A Delsarte–Yudin test of the axes through an extended cyclic code of length 14 and dimension 7 over GF(3) as a ground state of 1/r⁴ on ℝP²⁷

N = 2187 undirected axes in ℝ²⁸ act as classical particles. Two at an angle θ have the distance r = sin θ. The energy E sums 1/r⁴ over all 2390391 pairs, and E₀ is its minimum. The candidate is the axes through the sequences of length 13 over GF(3) that obey the linear recurrence with characteristic polynomial z⁷ + z⁵ + z⁴ + 2z³ + 2z² + 2, each followed by its sum, with each symbol replaced by a vertex of an equilateral triangle centred at 0 and the whole vector normalized.

Bounds are rounded outwards (lower ones down, upper ones up). Unlike other decimals, differences from a bound (also as percentages) use its printed value, and shares of the slack are rounded so that they add up.

Words that differ in w places have the inner product 1 − (3/28)w. The code is linear, and listing it gives each word's partners as 182 at w = 6, 156 at w = 7, 364 at w = 8, 364 at w = 9, 546 at w = 10, 364 at w = 11, 182 at w = 12, 28 at w = 14. For axes these inner products are squared.

With t = cos²θ, a pair has f(t) = 1/(1 − t)². The zonal polynomials of ℝP²⁷ are P₁ = (28t − 1)/27, P₂ = (320t² − 60t + 1)/261, P₃ = (13056t³ − 5440t² + 480t − 5)/8091, … Decimals are calculated from unrounded values, and then rounded.
t | partners n | f | P₁ | P₂ | P₃
1/784 | 364 | 614656/613089 | −1/28 | 17/4802 | −0.00054339
1/196 | 546 | 38416/38025 | −2/63 | 562/208887 | −0.00033258
1/49 | 364 | 2401/2304 | −1/63 | −73/208887 | 0.00032643
25/784 | 364 | 614656/576081 | −1/252 | −941/417774 | 0.00064243
1/16 | 156 | 256/225 | 1/36 | −1/174 | 37/43152
4/49 | 182 | 2401/2025 | 1/21 | −471/69629 | 0.00062223
25/196 | 182 | 38416/29241 | 2/21 | −386/69629 | −0.00064108
1/4 | 28 | 16/9 | 2/9 | 2/87 | −7/2697
So E/N = ½ Σ n f = 1183.207. The candidate's structure factors S_k = 1 + Σ n P_k are S₁ = 0, S₂ = 3159/9947, S₃ = 1.0309, so it's a 1-design. Any configuration's S_k are sums of squares, and for h = Σ c_k P_k,
2E/N = 2187c₀ − h(1) + Σ n (f − h) + Σ_(k≥1) c_k S_k.
A bound needs h ≤ f and c₁, c₂, … ≥ 0.

In an ideal 2-design, the 2186 partners would have Σt = 2159/28, Σt² = 1907/280. Radau quadrature puts them at 0 and the root of 21590t − 1907, that is at 0, 0.0883, with weights 1313.04, 872.96. Let h touch f nearby. The divided differences of f at 0, 1/10, 1/10 are
order 0: 1, 100/81, 100/81
order 1: 190/81, 2000/729
order 2: 2900/729
Newton's products expand as
t = 1/28 + (27/28) P₁
t(t − 1/10) = (27/320) P₁ + (261/320) P₂
So h = 1229/1134 + (7855/3024) P₁ + (4205/1296) P₂. The slack f − h = (100/729)t(t − 1/10)²(38 − 29t)/(1 − t)² is nonnegative on [0, 1). Hence E₀/N ≥ (2187c₀ − h(1))/2 = (2187 × 1229/1134 − 187/27)/2, and
1181.64 ≤ E₀/N ≤ 1183.21.

These bounds differ by 1.57, which is 53% of the 2.94 saved over random positions. Of the slack, 0.8% comes from t = 1/784, 4.2% from t = 1/196, 8.0% from t = 1/49, 9.3% from t = 25/784, 2.5% from t = 1/16, 0.9% from t = 4/49, 3.5% from t = 25/196, 37.8% from t = 1/4 and 33.0% from S₂.

Lower degrees give 1174.3 (degree 1, contacts at 0.035).